Onsager's bound for 32 fermions with eight internal states around a charge 32

In atomic units and in the continuum, 32 fermions of unit mass, each with eight internal states, around a fixed charge 32 have H = Σ (pᵢ²/2 − 32/rᵢ) + Σ 1/rᵢⱼ, with 496 pairs. Bound the lowest energy E.

Final and intermediate bounds are rounded outwards (lower ones down, upper ones up), with their coefficients rounded in the safe direction. Gaps and percentages come from the printed numbers.

1. Bare shells. The repulsion is positive and can be dropped. The levels −512/n², with 8n² places each, fill as 8, 24, so E ≥ −512·(8 + 24/4) = −7168.

2. Screened shells. Let v = δ/(e^(δr) − 1). Lowering the centrifugal 1/r² to v² + δv makes −32v solvable (Eckart), with levels −(32/n − nδ/2)²/2 for all ℓ < n. Once n²δ ≥ 64 a level counts as 0, which is higher. Their filled sum is at least
S = −4(32 − δ/2)² − 12(16 − δ)² = −7168 + 512δ − 13δ².
A cloud with potential Q(1/r − v) turns p²/2 − 32/r into Q/32 of the screened operator plus 1 − Q/32 of the bare one, and each is filled separately.

3. One kernel for everything. The kernel w = 1/r − v has a positive Fourier transform (Mathieu's inequality), and w(0) = δ/2. So the w-energy of 32 unit charges and a central −Q, self-energies included, isn't negative: Σ 1/rᵢⱼ ≥ QΣ w(rᵢ) − (32 + Q²)δ/4. Here and below, the rows show the best Q from a scan of integers, and a few others.
Q = 16: E ≥ (1/2)S − (1/2)·7168 − (32/4 + 256/4)δ ≥ −7168 + 184δ − 6.5δ², at least −5866 for δ = 14.
Q = 22: E ≥ (11/16)S − (5/16)·7168 − (32/4 + 484/4)δ ≥ −7168 + 223δ − 8.938δ², at least −5780 for δ = 12.
Q = 32: E ≥ S − (32/4 + 1024/4)δ ≥ −7168 + 248δ − 13δ², at least −5986 for δ = 9.5.

4. Onsager's inequality. The kernel (1 − e^(−μr))/r < 1/r is positive definite, and completing its square about a potential u(r)/r with u(0) = 0 gives Σ 1/rᵢⱼ ≥ Σ u(rᵢ)/rᵢ − ½∫(u′² + u″²/μ²)dr − 16μ. For u = Q(1 − rv) the integral term is Q²(δ + δ³/(5μ²))(15 − π²)/36, and (15 − π²)/36 < 1/7. The best μ/δ is near (Q²/280)^(1/3).
Q = 16, μ = 0.97δ: E ≥ (1/2)S − (1/2)·7168 − (256/7 + 256/(35·0.97²) + 32·0.97/2)δ ≥ −7168 + 196.1δ − 6.5δ², at least −5689 for δ = 15.
Q = 24, μ = 1.3δ: E ≥ (3/4)S − (1/4)·7168 − (576/7 + 576/(35·1.3²) + 32·1.3/2)δ ≥ −7168 + 271.1δ − 9.75δ², at least −5284 for δ = 14.
Q = 32, μ = 1.5δ: E ≥ S − (1024/7 + 1024/(35·1.5²) + 32·1.5/2)δ ≥ −7168 + 328.7δ − 13δ², at least −5092 for δ = 13.

5. A trial state. For this bound, take the filling 1s⁸ 2p²⁴, which needn't be the atom's own. Average over determinants and drop exchange. By Newton's theorem each pair repels by at most ⟨1/r⟩ of its later member, so each subshell sees a point charge Z* and can be hydrogenic. Within a nodeless one there is a further factor 1 − C(4n, 2n)/16ⁿ, at most 5/8 for 1s and 0.73 for 2p.
1s⁸: Z* = 32 − 3.5·5/8 = 29.8125, energy −8·29.8125²/2 ≤ −3555
2p²⁴: Z* = 32 − 8 − 11.5·0.73 = 15.605, energy −24·15.605²/8 ≤ −730
The sum gives E ≤ −4285.

Result: −5092 ≤ E ≤ −4285. Relative to the trial state's total binding, 4285, the gaps are 67.3% (no repulsion), 34.9% (Onsager, one kernel) and 18.8% (Onsager). Screening with Q = 32 closes 72.0% of the first gap.

Uncertified slack: at Q = 32 and δ = 13 the true one-particle levels are 1s⁸ −325.1, 2s⁸ −4.5, with 16 left near zero. They sum to about −2637, against S ≈ −2709, so step 2 loses 72. A numerical mean field with exchange gives −4409, which is 124 below the trial bound. That leaves 611 of the gap 807 to Onsager's step and that estimate's own error.

Second case. 32 fermions of unit mass, each with eight internal states, around a fixed charge 34 have H = Σ (pᵢ²/2 − 34/rᵢ) + Σ 1/rᵢⱼ, with 496 pairs.

1. Bare shells. The levels −578/n², with 8n² places each, fill as 8, 24, so E ≥ −578·(8 + 24/4) = −8092.

2. Screened shells. Their filled sum is at least
S = −4(34 − δ/2)² − 12(17 − δ)² = −8092 + 544δ − 13δ².

3. Onsager's inequality. The kernel (1 − e^(−μr))/r < 1/r is positive definite, and completing its square about a potential u(r)/r with u(0) = 0 gives Σ 1/rᵢⱼ ≥ Σ u(rᵢ)/rᵢ − ½∫(u′² + u″²/μ²)dr − 16μ. The best μ/δ is near (Q²/280)^(1/3).
Q = 16, μ = 0.97δ: E ≥ (8/17)S − (9/17)·8092 − (256/7 + 256/(35·0.97²) + 32·0.97/2)δ ≥ −8092 + 196.1δ − 6.118δ², at least −6521 for δ = 16.
Q = 24, μ = 1.3δ: E ≥ (12/17)S − (5/17)·8092 − (576/7 + 576/(35·1.3²) + 32·1.3/2)δ ≥ −8092 + 271.1δ − 9.177δ², at least −6091 for δ = 15.
Q = 32, μ = 1.5δ: E ≥ (16/17)S − (1/17)·8092 − (1024/7 + 1024/(35·1.5²) + 32·1.5/2)δ ≥ −8092 + 328.7δ − 12.24δ², at least −5888 for δ = 13.
Q = 34, μ = 1.6δ: E ≥ S − (1156/7 + 1156/(35·1.6²) + 32·1.6/2)δ ≥ −8092 + 340.3δ − 13δ², at least −5866 for δ = 13.

4. A trial state.
1s⁸: Z* = 34 − 3.5·5/8 = 31.8125, energy −8·31.8125²/2 ≤ −4048
2p²⁴: Z* = 34 − 8 − 11.5·0.73 = 17.605, energy −24·17.605²/8 ≤ −929
The sum gives E ≤ −4977.

Result: −5866 ≤ E ≤ −4977. Relative to the trial state's total binding, 4977, the gaps are 62.6% (no repulsion) and 17.9% (Onsager). Screening with Q = 34 closes 71.5% of the first gap.

Uncertified slack: at Q = 34 and δ = 13 the true one-particle levels are 1s⁸ −378.1, 2s⁸ −8.0, with 16 left near zero. They sum to about −3089, against S ≈ −3217, so step 2 loses 128. A numerical mean field with exchange gives −5114, which is 137 below the trial bound. That leaves 624 of the gap 889 to Onsager's step and that estimate's own error.